Bosons with density-assisted hopping on the diamond lattice at filling 1

Each site of the infinite diamond lattice holds any number of bosons, n = b†b. A site has 4 neighbours.
H = −Σ_⟨ij⟩ K_ij + Σ u_i, with K_ij = b_i†b_j + (1/8)b_i†(n_i + n_j)b_j + h.c. and u = 3n(n − 1).
Bound e, the lowest energy per site at mean density ⟨n⟩ = 1.

Bounds and percentage ranges are rounded outwards (lower ends down, upper ends up). Gaps and other percentages come from the printed numbers.

Anderson's bound writes H as a sum of overlapping cluster Hamiltonians h, each at least its lowest level. A chemical potential handles the density: replacing u by v = u + n shifts e by 1. Each h conserves N = Σ n, so small N can be diagonalized (levels at or near the minimum are rounded down, to certified floors). For the tail of large N, h is bounded by a sum of one-site floors, since K_ij ≤ κ_i + κ_j with κ = (7/8)n + ¼n².
A bond has h = −K₁₂ + ¼(v₁ + v₂). On |1, 1⟩, |2, 0⟩ (symmetrized) it is [1/2, −9/4; −9/4, 2]. For N = 0…4 the lowest levels are 0, −0.75, −1.1218, −1, −0.393. For whole n the floor is 0.5n² − 1.375n ≥ n − 2.75 on each end, so h ≥ N − 5.5, which is at least −0.5 from N = 5 on. So e ≥ −1 + 2 × (−1.1218) ≥ −3.244.

For the star of bonds around a site, let h be 0.56u + 0.49n at the centre, plus the mean of 0.44u + 1.02n − 2K over its 4 neighbours. For N = 0…8 the lowest levels are 0, −0.634, −1.007, −1.24, −1.3548, −1.3553, −1.238, −1.003, −0.648, and none is below −0.177 from there to N = 11. For whole n the floor is 1.18n² − 2.94n ≥ 0.6n − 2.36 on the centre and 0.205n² − 0.5125n ≥ 0.6n − 1.4925 on each of 4 tips, so h ≥ 0.6N − 8.33, which is at least −1.13 from N = 12 on. The stars add up to H with u replaced by u + 1.51n, so e ≥ −1.51 − 1.3553 ≥ −2.866.

Trial states bound e from above. The best Gutzwiller product of one-site states that was found has probabilities P(0), P(1), … ≈ 0.256, 0.519, 0.196, 0.027, 0.002, <0.001, … with |⟨b⟩| = 0.96. From its unrounded amplitudes, on-site energy 1.7312 and hopping −4.3749 give e ≤ −2.643. Products of clusters of 2 sites, holding 1/4 of the bonds, give −2.653. Those of 4 sites, holding 3/8 of the bonds, give −2.659.

In the table, a cluster's bonds first have equal weights within a class, each with its share of its ends. Then each u, n and bond gets its own weight. The chemical potential is optimized for every entry. Sectors up to the listed N are certified one by one, on symmetric states, which hold the lowest level by Perron–Frobenius. A double star is a bond and every bond that touches it. Gaps from the reweighted bounds to −2.659 are relative to T = 4.36, the size of the hopping energy in the cluster product.
clusters | sites | N ≤ | states in the largest sector | e ≥ (equal) | e ≥ (reweighted) | gap | seconds
bonds | 2 | 24 | 13 | −3.244 | −3.244 | 13% | 0.06
stars | 5 | 13 | 194 | −2.870 | −2.866 | 4.7% | 0.2
hexagons | 6 | 15 | 1353 | −2.869 | −2.869 | 4.8% | 0.3
double stars | 8 | 24 | 71785 | −2.813 | −2.797 | 3.2% | 29

Once averaged over the lattice's symmetries, a state has the same ⟨n⟩, ⟨u⟩ and ⟨K⟩ throughout each class, and reweighting exploits that. The optimum of the equally weighted double stars has these uncertified averages:
part | averages | its best share of the class's u or K
α: 2 sites of degree 4 | ⟨n⟩ = 1.00, ⟨u⟩ = 1.57 | 0.68
β: 6 sites of degree 1 | ⟨n⟩ = 1.00, ⟨u⟩ = 1.46 | 0.32
1 bond α–α | ⟨K⟩ = 2.10 | 0.30
6 bonds α–β | ⟨K⟩ = 2.18 | 0.70
After reweighting, ⟨u⟩ = 1.55 on sites and ⟨K⟩ = 2.17 on bonds. Leaving the weights of n, of u or of the bonds unoptimized gives −2.797, −2.808 or −2.810. With all weights free, also making equivalent sites agree on every P(n) up to n = 4 adds nothing visible. At the reweighted optimum (−2.797) the 8-site cluster has N = 8, and P(n) ≈ 0.236, 0.550, 0.194, 0.019, 0.001, <0.001, … on a site of degree 4, against 0.253, 0.524, 0.196, 0.026, 0.001, <0.001, … in the cluster product. Thus −2.797 ≤ e ≤ −2.659, and the Gutzwiller bound is too high by 0.36% to 3.6% of T.

With the hopping scaled by s, using reweighted stars:
s | e ≥ | Gutzwiller e ≤ | its largest |⟨b⟩|
1/4 | −0.170 | −0.010 | 0.41
1/2 | −0.846 | −0.632 | 0.85
3/4 | −1.807 | −1.583 | 0.93
5/4 | −3.970 | −3.760 | 0.97
As e is concave in s, the true hopping energy at s = 1 is at least (−3.97 + 2.659)/0.25 = −5.244 and at most (−2.659 + 0.846)/0.5 = −3.626.